Zero-point isotope shift between ¹⁰⁷Ag¹⁶O and ¹⁰⁹Ag¹⁶O

The ²Σ⁺ state of ¹⁰⁷Ag¹⁶O, not rotating and with electron spin ignored, is modelled in cm⁻¹ on the whole line by

H = −2.726156 d²/dx² + V, V = 22590y² − 2300y³ + 3800y⁴ − 400y⁵, y = 1 − e⁻ˣ < 1.

Here x = 1.5(r − 1.95) for a bond length r in Å, and the reduced mass 13.91324 u gives the kinetic coefficient K = 2.726156. V was fitted to CCSD(T)/def2-TZVPP energies from 1.70 to 2.36 Å (rms error 3 cm⁻¹ about its unrounded minimum) and made to keep a single well outside that range; the rounded numbers define H.

For ¹⁰⁹Ag¹⁶O (reduced mass 13.94657 u) V is the same and K = 2.719641. With E(K) the lowest eigenvalue, bound Δ = E(2.726156) − E(2.719641), and the rms spread of r in ¹⁰⁷Ag¹⁶O. All claims are about this model, not about experiment.

Bounds, including derived ones and any figure marked "at least", are rounded outwards (lower ones down, upper ones up). Percentages of Δ come from the printed bounds, and ⟨V⟩ is the printed upper bound less the kinetic energy.

Sturm's theorem gives V ≥ 22230y², a Morse curve, so at each K used below

E(K) ≥ √(22230K) − K/4.

This is 245.49 for ¹⁰⁷Ag¹⁶O and 245.20 for ¹⁰⁹Ag¹⁶O. The state exp(−px − be⁻ˣ) has kinetic energy Kp/2. For ¹⁰⁷Ag¹⁶O, p = 90.72 and b = 91.3 give 123.6584 and ⟨V⟩ ≈ 124.0776, so E ≤ 247.7360, with energy variance 6.382. For ¹⁰⁹Ag¹⁶O, p = 90.82 and b = 91.4 give 123.4989 and ⟨V⟩ ≈ 123.9414, so E ≤ 247.4403, with energy variance 6.374. From V ≥ 22300(y − 0.0005)² − 1, the next levels are at least 732.1 and 731.3. Temple's inequality subtracts 6.382/484.36 and 6.374/483.86, leaving the lower bounds 247.7227 and 247.4270.

Subtracting gives −2.0 ≤ Δ ≤ 2.6 with the Morse bound, which does not even fix the sign. But H is linear in K, so E(K) is concave, and the slope Δ/0.006515 lies between those of chords reaching a distance h further out on either side, to fictitious masses. Errors in E are then multiplied by 0.006515/h, while curvature costs more as h grows. With h = 1, the Morse formula gives E(3.726156) ≥ 286.87 and E(1.719641) ≥ 195.08, so

(286.87 − 247.736)/1 ≤ Δ/0.006515 ≤ (247.4403 − 195.08)/1, or 0.254 ≤ Δ ≤ 0.342.

The table repeats this with three grades of bound on E, each also calculated at the fictitious masses. The last multiplies the trial state by a sextic in y (5 ms per mass), which gives [247.7319531, 247.7319532] and [247.4362750, 247.4362751] for the two real ones.

Δ from | Morse | Temple | Temple, 7 functions
subtraction | [−2.0, 2.6] | [0.282, 0.309] | [0.2956780, 0.2956782]
h = 1 | [0.254, 0.342] | [0.272, 0.330] | [0.272, 0.330]
h = 0.4 | [0.245, 0.342] | [0.285, 0.308] | [0.285, 0.308]
h = 0.1 | [0.14, 0.45] | [0.2919, 0.2995] | [0.2928, 0.2987]
h = 0.03 | [−0.20, 0.79] | [0.2917, 0.2995] | [0.2946, 0.2967]
h = 0.005 | [−2.7, 3.3] | [0.277, 0.314] | [0.29536, 0.29600]

With the Morse bound, chords at h = 1 narrow the width from 1560% of Δ to 30%. With Temple's, chords at h = 0.1 narrow the width from 9.1% of Δ to 2.6%. With 7 functions, subtraction (6.8×10⁻⁵% of Δ) beats the best chords (0.22%, at h = 0.005). The table's best ends give 0.2956780 ≤ Δ ≤ 0.2956782 cm⁻¹. The harmonic rule √22590·(√2.726156 − √2.719641) = 0.296706 is too high by at least 0.0010; less the Morse term 0.006515/4 it is 0.295077, too low by at least 0.00060.

The slope dE/dK is ⟨−d²/dx²⟩. Chords to K = 2.726156 ± 0.003, with 11 functions, put it between 45.3444 and 45.3696, so Heisenberg's inequality gives Var x ≥ 1/(4·45.3696). In the other direction, the sum rule Σₙ(Eₙ − E₀)|x₀ₙ|² = 2.726156 gives Var x ≤ 2.726156/(E₁ − E₀). From V ≥ 22300(y − 0.0008)² − 1, E₂ ≥ 1213, and Lehmann's method with 10 functions proves E₁ − E₀ ≥ 491.298. Dividing by the scale 1.5 Å⁻¹, the rms spread of r in ¹⁰⁷Ag¹⁶O lies in [4.948, 4.967] pm. A grid solution has 4.958 pm, with 0.67% of the sum rule beyond n = 1 (both uncertified). The harmonic value 4.94086 pm is too low by at least 0.0071 pm.

Gaps and ratios use the printed bounds unless stated. Intermediate decimals and uncertified values are each rounded from full precision, but the Morse term is subtracted from the harmonic rule as printed.